Delsarte–Yudin bounds for 46 particles on a circle with the flat-topped repulsion exp(−(r/0.6)³)

N = 46 classical particles lie on the unit circle in ℝ², and r is the chord between two. The energy E sums exp(−(r/0.6)³) over all 1035 pairs, and E₀ is its minimum. Particles may coincide.

Bounds are rounded outwards (lower ones down, upper ones up). Gaps and the slack on the trial come from the printed bounds, and shares of the slack are rounded so that they add up.

Write exp(−(r/0.6)³) as f(t), with t = x·y = 1 − r²/2. For a pair at the angle θ put P_k(t) = cos kθ. By the addition theorem, each structure factor S_k = 1 + (1/23) Σ_pairs P_k(t) is a sum of squares. For h = Σ c_k P_k,
E = 1058 c₀ − 23 h(1) + Σ_pairs (f − h) + 23 Σ_(k≥1) c_k S_k,
so E₀ ≥ 1058 c₀ − 23 h(1) if h ≤ f and c₁, c₂, … ≥ 0. Numerically f = 0.174 + 0.323 P₁ + 0.259 P₂ + 0.176 P₃ + 0.0947 P₄ + 0.0334 P₅ − 0.00253 P₆ − 0.0165 P₇ − 0.0169 P₈ + … The negative P₆ term rules out h = f.

Linear programs find h, and interval arithmetic proves h ≤ f. The dual optimum (uncertified) gives a particle w partners at each contact point t, and its first negative S_k shows the least degree worth trying next. Up to degree 1 nothing beats h = 0 noticeably.
degree | t (w) with w ≥ 0.01 | f(t) | lower bound | next S_k ≤ −0.002 (k ≤ 46) | seconds
2 | −1 (15.2), 0.477 (29.8) | <10⁻¹², 0.007 | 4 | S₃ = −44 | 0.04
3 | −0.711 (22.8), 0.687 (22.2) | <10⁻¹², 0.101 | 51.6 | S₄ = −44 | 0.09
4 | −1 (9.1), −0.328 (18), 0.763 (16.5), 1 (1.4) | <10⁻¹², 2×10⁻⁹, 0.221, 1 | 115.3 | S₅ = −40 | 0.07
5 | −0.882 (14.3), −0.112 (13.9), 0.713 (12.4), 1 (4.4) | <10⁻¹², 2×10⁻⁷, 0.134, 1 | 138.52 | S₆ = −20 | 0.06
7 | −1 (5.1), −0.757 (10.9), −0.084 (11.7), 0.67 (12.2), 1 (5.1) | <10⁻¹², <10⁻¹², 4×10⁻⁷, 0.084, 1 | 141.68 | S₉ = −14 | 0.09
9 | −0.972 (7), −0.712 (9.3), −0.073 (11.4), 0.671 (12.1), 1 (5.1) | <10⁻¹², <10⁻¹², 5×10⁻⁷, 0.084, 1 | 141.77 | S₁₀ = −13 | 0.07
12 | −1 (3.8), …, −0.124 (9.3), 0.124 (2.6), 0.677 (11.9), 1 (5.1) | <10⁻¹², …, 2×10⁻⁷, 2×10⁻⁵, 0.09, 1 | 142.090 | S₁₃ = −11 | 0.08
46 | −0.978 (5.5), …, −0.105 (10.3), 0.309 (1.1), 0.669 (11.9), 1 (5.2) | <10⁻¹², …, 2×10⁻⁷, 0.001, 0.083, 1 | 142.226 | – | 0.4

The best of 300 descents puts the particles on 8 sites, to within r = 0.02: 6 sites holding 6 and 2 sites holding 5. Pairs of sites lie at t = −0.999 (×2), −0.997 (×2), −0.744 (×3), −0.721 (×2), −0.667 (×2), −0.641 (×1), −0.036 (×4), −0.001 (×2), 0.073 (×2), 0.694 (×5), 0.719 (×2), 0.746 (×1). Its S_k start 0.018, 0.015, 0.0083, 0.00050, 0.013, 0.16, 1.6, 43. Its verified energy gives 142.226 ≤ E₀ ≤ 142.867. Random positions average 179.68, so the correlation energy (the amount that the upper bound saves) is 36.81. Relative to the correlation energy, the gap is 377% at degree 2, 248% at 3, 75% at 4, 12% at 5, 3.2% at 7, 3.0% at 9, 2.1% at 12 and 1.7% at 46.

A short certificate is exactly
h = 0.15557 + 0.2936 P₁ + 0.2413 P₂ + 0.1676 P₃ + 0.094 P₄ + 0.0388 P₅ + 0.009 P₆,
with h ≤ f proved on 26 subintervals. It has h(1) = 0.99987 against f(1) = 1, so E₀ ≥ 141.59. Its slack on the trial is 1.28. From unrounded values, the S_k supply 22.5% of that, including S₁ (9.7%), S₂ (6.6%), S₃ (2.5%) and S₆ (2.7%). The table shares out the rest, assigning the trial's pairs to the nearest local minimum of f − h.
t | P₁, P₂, P₃, P₄, P₅, P₆ | f | h | pairs | share of slack
−1 | −1, 1, −1, 1, −1, 1 | <10⁻¹² | −0.00013 | 132 | 1.7%
−0.753 | −0.753, 0.134, 0.551, −0.964, 0.901, −0.392 | <10⁻¹² | −3×10⁻⁶ | 264 | 3.0%
−0.084 | −0.084, −0.986, 0.25, 0.944, −0.408, −0.875 | 4×10⁻⁷ | −0.00013 | 264 | 18.5%
0.67 | 0.67, −0.102, −0.807, −0.979, −0.505, 0.302 | 0.08355 | 0.08346 | 265 | 53.2%
1 | 1, 1, 1, 1, 1, 1 | 1.00000 | 0.99987 | 110 | 1.1%

The same h gives E₀ ≥ 0.077785N² − 0.499935N for every N.
N | lower | trial's sites × occupancy | upper
44 | 128.59 | 4×6 + 4×5 | 130.02
45 | 135.01 | 5×6 + 3×5 | 136.37
46 | 141.59 | 6×6 + 2×5 | 142.867
47 | 148.33 | 7×6 + 1×5 | 149.49
48 | 155.21 | 1×7 + 6×6 + 1×5 | 156.78

Must particles come close? If all pairs have r ≥ r₀, h ≤ f is only needed there, and degree 46 gives E ≥ 142.423 for r₀ = 0.02 and E ≥ 144.46 for r₀ = 0.05. The last exceeds the upper bound, so every ground state has a pair with r < 0.05.